Three-index conditions on a few orbitals: benzocyclobutadiene (C₈H₆), (10e, 10o)

The model geometry is planar C2v, with these bond lengths in Å: C1–C2 1.34; C1–C8, C2–C3 1.51; C3–C4, C7–C8 1.35; C3–C8 1.42; C4–C5, C6–C7 1.42; C5–C6 1.37; C1–H1, C2–H2 1.07; C4–H3, C7–H6 1.08; C5–H4, C6–H5 1.08. Angles: C4–C3–C2 149°, H2–C2–C3 133°, H3–C4–C3 124°, H4–C5–C4 118°. H is the Coulomb Hamiltonian of 10 electrons in the 10 natural orbitals of a ¹A₁ CASSCF/6-31G solution, with 22 inner orbitals (11 a₁, 1 a₂, 1 b₁, 9 b₂) kept full. This finite model is defined by its integrals in double precision, and its lower bounds say nothing about the continuum.

Orbitals (C2v labels; main atomic weights):
1 (a₁): σ(C–C); C3/C8 2p 43%, C3/C8 2s 30%
2 (b₂): σ(C2–C3, C1–C8); C3/C8 2p 35%, C1/C2 2p 35%
3 (a₁): σ(C3–C8); C3/C8 2p 70%, C1/C2 2p 23%
4 (b₁): π(C3–C8); C3/C8 2p 76%, C4/C7 2p 11%
5 (b₁): π(C1–C2); C1/C2 2p 92%
6 (a₂): π*(C1–C2); C1/C2 2p 94%
7 (a₂): π*(C3–C8); C3/C8 2p 74%, C5/C6 2p 10%
8 (a₁): σ*(C2–C3, C1–C8); C1/C2 2p 31%, C3/C8 2p 29%, C3/C8 2s 20%
9 (b₂): σ*(C3–C8); C3/C8 2p 70%, C1/C2 2p 18%
10 (b₂): σ*(C–C); C3/C8 2s 48%, C3/C8 2p 25%

The determinant Φ with occupations |2222200000⟩ lies at −306.2115 hartree. E is H's lowest singlet eigenvalue, in millihartree (mEh) from there, and −E will be called the correlation energy. On which orbitals must T1 and T2′ be imposed to mend the DQG lower bound?

Energy bounds are rounded outwards (lower ones down, upper ones up). The gaps and percentages that follow come from the printed numbers.

⟨H⟩ is linear in the one- and two-electron density matrices (the moments), so its minimum under conditions that every state obeys is a lower bound, here certified in interval arithmetic. The minimizing moments are called the optimum. With annihilators a, occupations n = a†a and their total N, ⟨B†B⟩ ≥ 0 for any linear combination B of monomials aa (D), a†a† (Q) or a†a (G). For aaa (T1) or a†aa (T2), the three-electron terms cancel in ⟨B†B + BB†⟩ ≥ 0. T2′ is ⟨B†B + CC†⟩ ≥ 0, where C is of type a†aa and B adds single annihilators to it. The moments are spin-invariant, and obey the sum rules ⟨X(N − 10)⟩ = ⟨XS_z⟩ = 0 for X = 1 or a†a.

Full CI (4,936 ¹A₁ functions) gives a state Ψ with the leading weights |2222200000⟩ 0.896, |2222020000⟩ 0.047, |2220202000⟩ 0.0062, |2112200110⟩ 0.0048, |2211201010⟩ 0.0043, |2122110100⟩ 0.0036 and occupations 1.984, 1.972, 1.971, 1.967, 1.890, 0.111, 0.032, 0.028, 0.024, 0.021. Ψ proves E ≤ −126.017 and is numerically exact, so a lower bound's gap to that is its own slack. DQG gives E ≥ −143.33 in 0.6 s, a gap of 17.313 mEh, or 14% of the correlation energy.

Restricted to k orbitals, T1 and T2′ are matrices with one row for each operator, or k(2k² − k + 1) spin-adapted rows. The DQG optimum, with (uncertified) occupations 1.979, 1.964, 1.967, 1.957, 1.875, 0.129, 0.041, 0.036, 0.029, 0.023, violates them by over 10⁻⁵ on 0 of the 45 pairs, 13 of the 120 triples and 95 of the 210 quadruples of orbitals. An eigenvalue is the least value of a condition's mean square over B with coefficients of norm 1. Each line below adds the conditions on one of the most violated sets to DQG, or on all sets of a size at once, as separate matrices.
orbitals | rows | lowest eigenvalue | E ≥ | DQG gap closed
{2,4,5} | 48 | −0.0024 | −143.32 | 0.1%
{5,6,7} | 48 | −0.0024 | −143.31 | 0.1%
{4,6,7} | 48 | −0.0019 | −143.32 | 0.1%
{2,5,6,8} | 116 | −0.0063 | −142.97 | 2.1%
{4,5,6,7} | 116 | −0.0057 | −142.81 | 3.0%
{2,4,7,8} | 116 | −0.0055 | −143.00 | 1.9%
{2,4,5,7} | 116 | −0.0040 | −143.29 | 0.2%
all pairs | 630 | – | −143.33 | 0%
all triples | 5760 | – | −143.27 | 0.3%

Now grow the best of those quadruples, 4 [π(C3–C8)], 5 [π(C1–C2)], 6 [π*(C1–C2)] and 7 [π*(C3–C8)], by adding each time the orbital that exposes the lowest eigenvalue. The DQG optimum violates T1 on the set. For B = a₇↑a₅↑a₄↑ (braces are anticommutators), {B†, B} = n₄↑n₅↑n₇↑ + (1−n₄↑)(1−n₅↑)(1−n₇↑) = 1 − n₄↑ − n₅↑ − n₇↑ + n₄↑n₅↑ + n₄↑n₇↑ + n₅↑n₇↑ has the mean 0.0011 in Ψ, but −0.0018 in that optimum.
The DQG optimum violates T2′ on the set. For B = a†₆↓a₇↑a₄↑, {B†, B} = n₄↑(1−n₆↓)n₇↑ + (1−n₄↑)n₆↓(1−n₇↑) = n₆↓ − n₄↑n₆↓ + n₄↑n₇↑ − n₆↓n₇↑ has the mean 0.0021 in Ψ, but −0.0009 in that optimum. With 116 rows on {4,5,6,7} (0.7 s), E ≥ −142.81: 3.0% of the DQG gap is closed.

Adding orbital 1, 2, 3, 8, 9 or 10 would expose an eigenvalue of −0.00055, −0.0048, −0.0029, −0.00062, −0.00059 or −0.0023, so 2 [σ(C2–C3, C1–C8)] is next. The previous optimum violates T1 on the enlarged set. Take B₁ = a₇↑a₂↓a₂↑ and B₂ = a₇↑a₄↓a₄↑.
rounded mean of | Ψ | optimum
{B₁†, B₁} = n₂↑n₂↓n₇↑ + (1−n₂↑)(1−n₂↓)(1−n₇↑) = 1 − n₂↑ − n₂↓ − n₇↑ + n₂↑n₂↓ + n₂↑n₇↑ + n₂↓n₇↑ | 0.0195 | 0.0175
{B₂†, B₂} = n₄↑n₄↓n₇↑ + (1−n₄↑)(1−n₄↓)(1−n₇↑) | 0.0020 | 0.0019
{B₁†, B₂} = [n₇↑ + (1−n₇↑)]a†₂↑a†₂↓a₄↓a₄↑ = a†₂↑a†₂↓a₄↓a₄↑ | 0.0020 | 0.0066
In the last column the cross term's size exceeds the Cauchy–Schwarz limit √(0.0175×0.0019) = 0.0058. For B = B₁ − 3B₂, ⟨B†B + BB†⟩ = 0.0175 + 9×0.0019 − 6×0.0066 = −0.0050, against 0.0255 in Ψ.
The previous optimum violates T2′ on the enlarged set. Take B₁ = a†₆↓a₅↑a₂↑, B₂ = a†₇↓a₅↑a₂↑ and B₃ = a†₂↓a₆↑a₅↑.
rounded mean of | Ψ | optimum
{B₁†, B₁} = n₂↑n₅↑(1−n₆↓) + (1−n₂↑)(1−n₅↑)n₆↓ = n₆↓ + n₂↑n₅↑ − n₂↑n₆↓ − n₅↑n₆↓ | 0.9294 | 0.9313
{B₂†, B₂} = n₂↑n₅↑(1−n₇↓) + (1−n₂↑)(1−n₅↑)n₇↓ | 0.9186 | 0.9203
{B₃†, B₃} = (1−n₂↓)n₅↑n₆↑ + n₂↓(1−n₅↑)(1−n₆↑) | 0.0023 | 0.0022
{B₁†, B₂} = −[n₂↑n₅↑ − (1−n₂↑)(1−n₅↑)]a†₇↓a₆↓ = (1 − n₂↑ − n₅↑)a†₇↓a₆↓ | −0.0030 | −0.0033
{B₁†, B₃} = [n₅↑ + (1−n₅↑)]a†₂↑a†₂↓a₆↓a₆↑ = a†₂↑a†₂↓a₆↓a₆↑ | −0.0179 | −0.0416
{B₂†, B₃} = [n₅↑ + (1−n₅↑)]a†₂↑a†₂↓a₇↓a₆↑ = a†₂↑a†₂↓a₇↓a₆↑ | −0.0073 | −0.0300
For B = B₁ + B₂ + 21B₃, the last column gives ⟨B†B + BB†⟩ = 0.9313 + 0.9203 + 441×0.0022 − 2×0.0033 − 42×0.0416 − 42×0.0300 = −0.1920, against 1.7979 in Ψ. With 230 rows on {2,4,5,6,7} (0.8 s), E ≥ −142.65: 3.9% of the DQG gap is closed.

Adding orbital 1, 3, 8, 9 or 10 would expose an eigenvalue of −0.0013, −0.0039, −0.0093, −0.00090 or −0.0026, so 8 [σ*(C2–C3, C1–C8)] is next. The previous optimum violates T1 on the enlarged set. Take B₁ = a₇↓a₇↑a₂↑, B₂ = a₈↑a₇↓a₄↑, B₃ = a₈↑a₇↑a₄↓ and B₄ = a₈↓a₇↑a₄↑.
rounded mean of | Ψ | optimum
{B₁†, B₁} = n₂↑n₇↑n₇↓ + (1−n₂↑)(1−n₇↑)(1−n₇↓) = 1 − n₂↑ − n₇↑ − n₇↓ + n₂↑n₇↑ + n₂↑n₇↓ + n₇↑n₇↓ | 0.02017 | 0.01625
{B₂†, B₂} = n₄↑n₇↓n₈↑ + (1−n₄↑)(1−n₇↓)(1−n₈↑) | 0.00756 | 0.01053
{B₃†, B₃} = n₄↓n₇↑n₈↑ + (1−n₄↓)(1−n₇↑)(1−n₈↑) | 0.00628 | 0.00795
{B₄†, B₄} = n₄↑n₇↑n₈↓ + (1−n₄↑)(1−n₇↑)(1−n₈↓) | 0.00289 | 0.00435
{B₁†, B₂} = −[n₇↓ + (1−n₇↓)]a†₂↑a†₇↑a₈↑a₄↑ = −a†₂↑a†₇↑a₈↑a₄↑ | 0.00569 | 0.00803
{B₁†, B₃} = [n₇↑ + (1−n₇↑)]a†₂↑a†₇↓a₈↑a₄↓ = a†₂↑a†₇↓a₈↑a₄↓ | −0.00201 | −0.00040
{B₁†, B₄} = [n₇↑ + (1−n₇↑)]a†₂↑a†₇↓a₈↓a₄↑ = a†₂↑a†₇↓a₈↓a₄↑ | −0.00368 | −0.00763
{B₂†, B₃} = [n₈↑ + (1−n₈↑)]a†₄↑a†₇↓a₇↑a₄↓ = a†₄↑a†₇↓a₇↑a₄↓ | −0.00433 | −0.00476
{B₂†, B₄} = [n₄↑ + (1−n₄↑)]a†₇↓a†₈↑a₈↓a₇↑ = a†₇↓a†₈↑a₈↓a₇↑ | −0.00094 | −0.00115
{B₃†, B₄} = [n₇↑ + (1−n₇↑)]a†₄↓a†₈↑a₈↓a₄↑ = a†₄↓a†₈↑a₈↓a₄↑ | 0.00034 | 0.00142
For B = B₁ − B₂ − B₃ + 2B₄, the last column gives ⟨B†B + BB†⟩ = 0.01625 + 0.01053 + 0.00795 + 4×0.00435 − 2×0.00803 + 2×0.00040 − 4×0.00763 − 2×0.00476 + 4×0.00115 − 4×0.00142 = −0.00425, against 0.01723 in Ψ.
The previous optimum violates T2′ on the enlarged set. Take B₁ = a†₈↓a₅↑a₂↑, B₂ = a†₂↓a₈↑a₅↑, B₃ = a†₂↓a₆↑a₂↑ and B₄ = a†₅↓a₆↑a₅↑.
rounded mean of | Ψ | optimum
{B₁†, B₁} = n₂↑n₅↑(1−n₈↓) + (1−n₂↑)(1−n₅↑)n₈↓ = n₈↓ + n₂↑n₅↑ − n₂↑n₈↓ − n₅↑n₈↓ | 0.9261 | 0.9269
{B₂†, B₂} = (1−n₂↓)n₅↑n₈↑ + n₂↓(1−n₅↑)(1−n₈↑) | 0.0572 | 0.0560
{B₃†, B₃} = n₂↑(1−n₂↓)n₆↑ + (1−n₂↑)n₂↓(1−n₆↑) | 0.0088 | 0.0075
{B₄†, B₄} = n₅↑(1−n₅↓)n₆↑ + (1−n₅↑)n₅↓(1−n₆↑) | 0.0038 | 0.0060
{B₁†, B₂} = [n₅↑ + (1−n₅↑)]a†₂↑a†₂↓a₈↓a₈↑ = a†₂↑a†₂↓a₈↓a₈↑ | −0.0473 | −0.0296
{B₁†, B₃} = [n₂↑ + (1−n₂↑)]a†₂↓a†₅↑a₈↓a₆↑ = a†₂↓a†₅↑a₈↓a₆↑ | −0.0323 | −0.0459
{B₁†, B₄} = [n₅↑ + (1−n₅↑)]a†₂↑a†₅↓a₈↓a₆↑ = a†₂↑a†₅↓a₈↓a₆↑ | 0.0265 | 0.0530
{B₂†, B₃} = [(1−n₂↓) + n₂↓]a†₅↑a†₈↑a₆↑a₂↑ = a†₅↑a†₈↑a₆↑a₂↑ | 0.0091 | 0.0124
{B₂†, B₄} = −[n₅↑ + (1−n₅↑)]a†₅↓a†₈↑a₆↑a₂↓ = −a†₅↓a†₈↑a₆↑a₂↓ | −0.0083 | −0.0151
{B₃†, B₄} = [n₆↑ + (1−n₆↑)]a†₂↑a†₅↓a₅↑a₂↓ = a†₂↑a†₅↓a₅↑a₂↓ | −0.0018 | −0.0024
For B = B₁ − 3B₂ + 6B₃ − 10B₄, the last column gives ⟨B†B + BB†⟩ = 0.9269 + 9×0.0560 + 36×0.0075 + 100×0.0060 + 6×0.0296 − 12×0.0459 − 20×0.0530 − 36×0.0124 − 60×0.0151 + 120×0.0024 = −0.1967, against 0.8943 in Ψ. With 402 rows on {2,4,5,6,7,8} (1.1 s), E ≥ −141.04: 13% of the DQG gap is closed.

Adding orbital 1, 3, 9 or 10 would expose an eigenvalue of −0.0032, −0.0053, −0.0026 or −0.0041, so 3 [σ(C3–C8)] is next. With 644 rows on {2,3,4,5,6,7,8} (1.5 s), E ≥ −140.59: 16% of the DQG gap is closed.

Adding orbital 1, 9 or 10 would expose an eigenvalue of −0.0051, −0.0055 or −0.0054, so 9 [σ*(C3–C8)] is next. With 968 rows on {2,3,4,5,6,7,8,9} (3.2 s), E ≥ −139.23: 24% of the DQG gap is closed.

Adding orbital 1 or 10 would expose an eigenvalue of −0.0064 or −0.0072, so 10 [σ*(C–C)] is next. With 1,386 rows on {2,3,4,5,6,7,8,9,10} (6.1 s), E ≥ −136.04: 42% of the DQG gap is closed.

Orbital 1 [σ(C–C)] comes last. With 1,910 rows on {1,2,3,4,5,6,7,8,9,10} (14 s), E ≥ −126.634: 96% of the DQG gap is closed, and 0.617 mEh (0.49% of the correlation energy) is left.